Lowest energy at 2 flux quanta per cell in a rectangular lattice with plane group p2mg

A spinless charge in the infinite plane has H = (−i∇ − A)² + V, with

V = −0.2 C₁ − 0.3 C₂
C₁ = cos y
C₂ = sin x sin y

The coordinates are the phases bᵢ·r of the cell's reciprocal basis, so ∇² = ∂x² + 2∂y², with energies in units of ħ²b₁²/2m. Reciprocal vectors G = (h, j) have integer entries, and |G|² = h² + 2j². Lengths are in units of 1/b₁. The field B = curl A is uniform, and B times the cell's area is 2π × 2. Bound the bottom E₀ of the spectrum.

Bounds are rounded outwards (lower ones down, upper ones up) unless marked ≈, and the factors exp(−X/2) and √(1 − exp(−X)) below are rounded up. Percentages come from the printed numbers.

The cell's area is 4π²/√2, so B ≈ 0.45015816, and without V the Landau levels are (2n + 1)B. Term by term V ≥ −(0.2×1 + 0.3×1) = −0.5, and subdividing the cell proves V ≥ v = −0.361. Hence E₀ ≥ B + v ≥ 0.0891. By the diamagnetic inequality, E₀ is also at least its value with no field, which plane waves put above −0.0174. To mix the two, let K = (−i∇ − A)² ≥ B and write H = 0.8K + (0.2K + V). The bracket is at least the bottom of −0.2∇² + V, which plane waves put above −0.0775. So E₀ ≥ 0.8B − 0.0775 ≥ 0.2826, better than either.

Let P project on the lowest Landau level. It turns a wave exp(iG·r) into exp(−X/2) times a unitary, with X = |G|²/2B. These are the waves of V and V²:

wave | G² | sum of coefficients' sizes ≤ | X | exp(−X/2) ≤
C₁ | 2 | 1 | 2.221 | 0.330
C₂ | 3 | 1 | 3.3322 | 0.189
C₃ = cos 2x | 4 | 1 | 4.44 | 0.109
C₄ = cos 2y | 8 | 1 | 8.89 | 0.012
C₅ = sin x sin 2y | 9 | 1 | 10.0 | 0.007
C₆ = cos 2x cos 2y | 12 | 1 | 13.3 | 0.002

So ‖PVP‖ ≤ 0.2×0.33 + 0.3×0.189 = 0.1227. Each wave leaks out of the level with amplitude √(1 − exp(−X)), so the squared coupling to higher levels is at most (0.2×0.945 + 0.3×0.982)² ≤ 0.2339. It's also at most ‖PV²P‖, and
V² = 0.0425 − 0.0225 C₃ − 0.0025 C₄ + 0.06 C₅ + 0.0225 C₆
makes that at most 0.0425 + 0.0225×0.109 + 0.0025×0.012 + 0.06×0.007 + 0.0225×0.002 ≤ 0.0455. The two blocks of H are at least B − 0.1227 ≥ 0.32745 and 3B + v ≥ 0.98947. The 2×2 matrix with that diagonal and squared coupling 0.0455 gives E₀ ≥ 0.2646, which is no improvement. From above, the level's Gaussian state damps each wave by exp(−X). Centred at (1/2, 1/6)π, where C₁ ≈ 0.866 and C₂ ≈ 0.500, it gives E₀ ≤ 0.4261.

The unitaries for (1, 0) and (0, 1) commute up to exp(±2πi × 1/2), so they reduce to 2×2 clock and shift matrices, times phases exp(iθ₁) and exp(iθ₂). Now let P keep N levels. At each θ, Ritz's method gives an upper bound. Any E < (2N + 1)B + v is a lower one if no eigenvalue falls below it on subtracting [PV²P − (PVP)²]/[(2N + 1)B + v − E] (Schur). The best state's energy is stationary in θ, so a grid of half-spacing δ misses it by at most ½Σ|V(G)|(|h| + |j|)²δ² ≈ 0.700δ², an allowance that the lower bounds include.

N | (2N + 1)B + v | E₀ ≥ | E₀ ≤ | width/(B − E₀) | allowance for θ | time
1 | 0.99 | 0.3144 | 0.3633 | 50% | 0.00059 | 0.6 s
2 | 1.89 | 0.3416 | 0.3633 | 22% | 0.00059 | 0.4 s
4 | 3.69 | 0.3505 | 0.3568 | 6.4% | 6.6×10⁻⁵ | 0.6 s
8 | 7.29 | 0.351794 | 0.351863 | 0.070% | 7.3×10⁻⁶ | 0.95 s
32 | 28.90 | 0.3518062 | 0.3518136 | 0.0075% | 7.3×10⁻⁶ | 3.9 s

So 0.3518062 ≤ E₀ ≤ 0.3518136, and the lattice lowers the energy by between 0.0983445 and 0.0983520. The lowest level's upper bound alone finds 88% of the proved 0.0983445. At other fields:

flux quanta | B | E₀ | B − E₀
0 | 0 | [−0.0174, −0.0173] | [0.0173, 0.0174]
1 | 0.22508 | [0.1787, 0.1811] | [0.0439, 0.0464]
2 | 0.45015816 | [0.3518062, 0.3518136] | [0.0983445, 0.0983520]
4 | 0.90032 | [0.7471, 0.7473] | [0.1530, 0.1533]